19 free fermions in a floor plan of twelve rectangles

· · A · B
· C D E F
G H I J ·
K L · · ·

The lettered columns are 2, 1, 2, 2 and 3 wide, and the rows, from the top, 3, 1, 1 and 1 high. Spinless fermions fill the lowest 19 levels λₙ of the continuum −∇² in their union, which has hard walls. Bound each level and the total energy. How evenly do they spread?

Bounds are rounded outwards (lower ones down, upper ones up). Gaps and percentages come from the printed bounds.

With area 33, the Li–Yau bound on the sum is 2π×19²/33 ≥ 68.73. Cutting the region into rectangles, and freeing each side that isn't entirely wall, lowers every level. A rectangle's levels are π² times the sum of (half-waves/length)² along x and y:

piece | size | hard on | levels/π²
A | 2×3 | left, right, top | (1/2)² + (1/6)² = 5/18; (1/2)² + (1/2)² = 1/2; too high: (1/2)² + (5/6)² = 17/18
BF | 3×4 | right, bottom, top | (1/6)² + (1/4)² = 13/144; (1/6)² + (1/2)² = 5/18; (1/2)² + (1/4)² = 5/16; (1/2)² + (1/2)² = 1/2; (1/6)² + (3/4)² = 85/144; (5/6)² + (1/4)² = 109/144; (1/2)² + (3/4)² = 13/16; too high: (5/6)² + (1/2)² = 17/18
CHL | 1×3 | bottom, top | 0 + (1/3)² = 1/9; 0 + (2/3)² = 4/9; too high: 0 + 1 = 1
DI | 2×2 | bottom | 0 + (1/4)² = 1/16; (1/2)² + (1/4)² = 5/16; 0 + (3/4)² = 9/16; (1/2)² + (3/4)² = 13/16; too high: 1 + (1/4)² = 17/16
EJ | 2×2 | bottom, top | 0 + (1/2)² = 1/4; (1/2)² + (1/2)² = 1/2; too high: 0 + 1 = 1
GK | 2×2 | left, bottom, top | (1/4)² + (1/2)² = 5/16; (3/4)² + (1/2)² = 13/16; too high: (1/4)² + 1 = 17/16

Hard partitions raise every level:

piece | size | levels/π²
A | 2×3 | (1/2)² + (1/3)² = 13/36; (1/2)² + (2/3)² = 25/36; 1 + (1/3)² = 10/9; (1/2)² + 1 = 5/4; too high: 1 + (2/3)² = 13/9
BF | 3×4 | (1/3)² + (1/4)² = 25/144; (1/3)² + (1/2)² = 13/36; (2/3)² + (1/4)² = 73/144; (1/3)² + (3/4)² = 97/144; (2/3)² + (1/2)² = 25/36; (2/3)² + (3/4)² = 145/144; 1 + (1/4)² = 17/16; (1/3)² + 1 = 10/9; 1 + (1/2)² = 5/4; too high: (2/3)² + 1 = 13/9
C | 1×1 | too high: 1 + 1 = 2
DEIJ | 4×2 | (1/4)² + (1/2)² = 5/16; (1/2)² + (1/2)² = 1/2; (3/4)² + (1/2)² = 13/16; (1/4)² + 1 = 17/16; (1/2)² + 1 = 5/4; 1 + (1/2)² = 5/4; too high: (3/4)² + 1 = 25/16
GHKL | 3×2 | (1/3)² + (1/2)² = 13/36; (2/3)² + (1/2)² = 25/36; (1/3)² + 1 = 10/9; 1 + (1/2)² = 5/4; too high: (2/3)² + 1 = 13/9

Crouzeix–Raviart levels μₙ on triangles of diameter at most h give 1/λₙ ≤ 1/μₙ + (0.1893h)² (Liu). This proves λ₂₆ ≥ 13.3, which lets the Lehmann–Goerisch method turn 25 piecewise polynomial Ritz functions into lower bounds. Level by level, there are four lower bounds and two upper ones:

n | ≥ cut | ≥ enclosing 10×6 box | ≥ Liu | ≥ Lehmann | ≤ Ritz | ≤ partitioned
1 | 0.61 | 0.37 | 1.69 | 1.70309 | 1.70310 | 1.72
2 | 0.89 | 0.66 | 2.00 | 2.03315 | 2.03317 | 3.09
3 | 1.09 | 1.16 | 3.15 | 3.19050 | 3.19053 | 3.57
4 | 2.46 | 1.19 | 3.31 | 3.34434 | 3.34436 | 3.57
5 | 2.74 | 1.49 | 3.49 | 3.52776 | 3.52777 | 3.57
6 | 2.74 | 1.85 | 3.86 | 3.90062 | 3.90063 | 4.94
7 | 3.08 | 1.98 | 4.88 | 4.93620 | 4.93623 | 5.01
8 | 3.08 | 2.56 | 4.99 | 5.06383 | 5.06386 | 6.65
9 | 3.08 | 2.67 | 5.69 | 5.78003 | 5.78006 | 6.86
10 | 4.38 | 2.74 | 6.39 | 6.49884 | 6.49890 | 6.86
11 | 4.93 | 2.86 | 6.61 | 6.70839 | 6.70845 | 6.86
12 | 4.93 | 3.35 | 6.69 | 6.80161 | 6.80166 | 8.02
13 | 4.93 | 3.56 | 7.97 | 8.10950 | 8.10958 | 9.94
14 | 5.55 | 3.82 | 8.39 | 8.57493 | 8.57506 | 10.49
15 | 5.82 | 4.04 | 9.19 | 9.41360 | 9.41382 | 10.49
16 | 7.47 | 4.48 | 9.67 | 9.88813 | 9.88834 | 10.97
17 | 8.01 | 4.64 | 10.16 | 10.36382 | 10.36612 | 10.97
18 | 8.01 | 4.78 | 10.55 | 10.77344 | 10.77378 | 10.97
19 | 8.01 | 4.93 | 10.61 | 10.84094 | 10.84216 | 12.34

Below, bracketing sums the cut and partitioned columns, and the finer Liu row and the last row sum theirs. The other rows are separate runs. Rows with a polynomial degree use Lehmann–Goerisch and Ritz, on meshes that are plain or graded towards the re-entrant corners. Liu's totals are compared with the last upper bound.

method | size | total ≥ | total ≤ | gap/upper | time
bracketing | 6 and 5 pieces | 81 | 137 | 41% | –
Liu, h = 0.79 | 484 edges | 96.67 | – | 20% | 70 ms
Liu, h = 0.20 | 8128 edges | 119.2 | – | 1.9% | 1.0 s
degree 2 | 141 functions | no bound, as Ritz value 25 is 15.02 | 129.1 | – | 9 ms
degree 3 | 340 functions | 117.4 | 122.3 | 4.0% | 40 ms
degree 3, graded | 988 functions | 119.5 | 121.9 | 2.0% | 80 ms
degree 5, graded | 4676 functions | 121.4527 | 121.4576 | 0.0040% | 0.5 s

A uniform gas would have 0.576 particles per unit area. The trial determinant has these densities, uncertified and rounded one by one:

   ·    · 0.52    · 0.64
   · 0.37 0.84 0.58 0.55
0.46 0.78 0.59 0.50    ·
0.49 0.38    ·    ·    ·